The saturation field of the extended Hubbard model on the tetragonal lattice

Spin-½ electrons move on an infinite three-dimensional lattice. The bond vectors, in the lattice basis, are of two types:
  α (in the layers): (1,0,0), (0,1,0), with t = 1, V = −0.5
  β (between layers): (0,0,1), with t = 0.5, V = −0.25
Each site has six bonds.

  H = Σ_bonds [−t T_ij + V n_i n_j] + Σ_sites U d_i,

with T_ij = Σ_σ (c†_iσ c_jσ + h.c.), n_i = n_i↑ + n_i↓ and d_i = n_i↑ n_i↓. Here U = 8. There is n = 1 electron per site. A field adds −ω times the total Sᶻ. What is the least ω = ω_c at which the state with all spins up is a ground state?

Bounds are rounded outwards (lower ones down, upper ones up), and Lanczos's values of Δ up; a tiny safety margin can shift even round values. Percentages come from the printed bounds.

A lower bound on ω_c. The polarized state cannot hop, and is an eigenstate of H with energy −1.25 per site. If one flipped spin changes H by Δ, a dilute gas of them wins for ω < −Δ. Apply S⁻_i, summed over the cells R with phase exp(ik·R) at k = (π, π, π). Lanczos's recursion from this state has the diagonal elements 0, 305/36, ≈7.9823, ≈7.9882, ≈8.0260 and squared couplings 18, 4051/162, ≈24.565, ≈25.781. Numbers marked ≈ are rounded from exact fractions, which the later steps use. Two vectors give Δ = 305/72 − √(93025/5184 + 18) ≤ −1.7592, and further ones −2.1930, −2.3458 and −2.4131.
A larger basis has every configuration, up to translation, that H reaches in a few steps from a flip within one site. With 129 of them, the lowest Δ is about 0.000 at k = (0, 0, 0), −0.120 at (0, 0, π/2), −0.239 at (0, 0, π), −0.897 at (0, π, 0), −1.190 at (0, π, π), −1.991 at (π, π, 0) and −2.419 at (π, π, π). At k = (π, π, π) the proved bounds are:
steps | configurations | ω_c is at least
1 | 7 | 1.7593
2 | 25 | 2.1948
3 | 63 | 2.3530
4 | 129 | 2.4189
6 | 377 | 2.4625
8 | 833 | 2.4725
The flip can also fall apart. A hole at k = (π, π, π) changes H by at most −2.5000, and a distant down electron at k = (0, 0, 0) by at most 0.5000, so ω_c ≥ 2, which is no better.

An upper bound. Spread the terms of one cell of H − ωSᶻ − μ Σ n_i over equivalent places in a cluster operator h, or in several (I, II, …). The whole is then a positive sum of symmetric copies of these, so if all spins up is lowest in each, it is an exact ground state. The table has the least ω for which this was proved, with each type of term's total shared equally and with the shares optimized. In equal sharing, each of several clusters counts once for every symmetric copy that it has per cell. Sites are named by position, so 100 is the site at (1,0,0).
row | sites | bonds | equal weights | optimized | excess over 2.4725 | seconds
(a) | 000 010; 000 001 | 1α; 1β | 7.701 | 6.045 | 144% | <0.1
(b) | 000 001 010 | 1α 1β | 7.946 | 5.312 | 115% | 0.1
(c) | 000 001 010 011 | 2α 2β | 5.132 | 5.132 | 108% | <0.1
(d) | 000 001 010 100 | 2α 1β | 7.321 | 4.806 | 94% | 0.1
(e) | 000 001 010 100 110 | 4α 1β | 5.404 | 4.549 | 84% | 0.3
(f) | 001 010 011 021 111 | 3α 1β | 7.920 | 4.472 | 81% | 0.2
(g) | 000 001 010 011 100 110 | 5α 2β | 5.025 | 4.339 | 75% | 1
(h) | 011 101 110 111 121 211 | 4α 1β | 8.883 | 4.230 | 71% | 0.9
(i) | 000 001 010 011 100 101 110 | 6α 3β | 4.833 | 4.235 | 71% | 5
(j) | 011 101 110 111 112 121 211 | 4α 2β | 10.407 | 4.059 | 64% | 4

Row (a), with sites numbered from 1 as listed, has bonds α 12 in I and β 12 in II. At ω = 6.05 and μ = 0.002, take
  h on I = −2 T_12 + 6.4(d_1 + d_2)/2 − n_1 n_2 + 0.029(n_1 + n_2)/2 − 4.839(Sᶻ_1 + Sᶻ_2)/2.
  h on II = −0.5 T_12 + 1.6(d_1 + d_2)/2 − 0.25 n_1 n_2 − 0.031(n_1 + n_2)/2 − 1.211(Sᶻ_1 + Sᶻ_2)/2.
All spins up has −3.3905 and −0.8865. With Sᶻ lower by ½, 1, 3/2, … the lowest levels exceed that by about 0.20, 0.002, 2.61, 4.84 on I; 0.07, 0.001, 0.67, 1.21 on II. So ω_c ≤ 6.05. The table's 6.045 has a separate certificate, not shown, with less rounded coefficients.

Row (b) has bonds α 13, β 12. At ω = 5.32 and μ = 1.5, take
  h = −2 T_13 − 0.5 T_12 + 5.374 d_1 − 0.22 d_2 + 2.846 d_3 − n_1 n_3 − 0.25 n_1 n_2 − 1.437 n_1 + 0.36 n_2 − 0.423 n_3 − 2.659 Sᶻ_1 − 0.427 Sᶻ_2 − 2.234 Sᶻ_3.
All spins up has −5.41. The levels exceed that by about 0.001, 0.003, 0.23, 0.59, 3.99, 5.32. So ω_c ≤ 5.32. The table's 5.312 has a separate certificate.

Row (g) has bonds α 13 15 24 36 56, β 12 34. At ω = 4.35 and μ = 1.5, take
  h = −1.767 T_13 − 0.078(T_15 + T_36)/2 + 0.037 T_24 − 0.192 T_56 − 0.5(T_12 + T_34)/2 + 6.895(d_1 + d_3)/2 − 0.023(d_2 + d_4)/2 + 1.128(d_5 + d_6)/2 − 3.122 n_1 n_3 + 2.331(n_1 n_5 + n_3 n_6)/2 − 0.058 n_2 n_4 − 0.151 n_5 n_6 − 0.25(n_1 n_2 + n_3 n_4)/2 + 0.715(n_1 + n_3)/2 + 0.377(n_2 + n_4)/2 − 2.592(n_5 + n_6)/2 − 3.61(Sᶻ_1 + Sᶻ_3)/2 − 0.325(Sᶻ_2 + Sᶻ_4)/2 − 0.415(Sᶻ_5 + Sᶻ_6)/2.
All spins up has −4.925. The levels exceed that by about 0.02, 0.001, 0.002, 0.02, 0.05, 0.10, 0.34, 0.49, 0.76, 0.96, 3.34, 4.35. So ω_c ≤ 4.35. The table's 4.339 has a separate certificate.

Row (h) has bonds α 14 24 45 46, β 34. At ω = 4.23 and μ = 0.713, take
  h = −2(T_14 + T_24 + T_45 + T_46)/4 − 0.5 T_34 + 2.308(d_1 + d_2 + d_5 + d_6)/4 + 0.577 d_3 + 5.115 d_4 − (n_1 n_4 + n_2 n_4 + n_4 n_5 + n_4 n_6)/4 − 0.25 n_3 n_4 + 0.371(n_1 + n_2 + n_5 + n_6)/4 + 0.092 n_3 − 1.176 n_4 − 1.692(Sᶻ_1 + Sᶻ_2 + Sᶻ_5 + Sᶻ_6)/4 − 0.423 Sᶻ_3 − 2.115 Sᶻ_4.
All spins up has −4.078. The levels exceed that by about 0.009, 0.0002, 0.22, 0.34, 0.59, 0.70, 0.97, 1.07, 1.37, 1.44, 3.56, 4.23. So ω_c ≤ 4.23.

Row (j) is best, and equal weights reach only 4.833. Result: 2.4725 ≤ ω_c ≤ 4.059. So no larger complex can lie more than 1.5865 per flip below the best of the trial states. The upper bound comes from row (j), by a separate certificate that is not shown.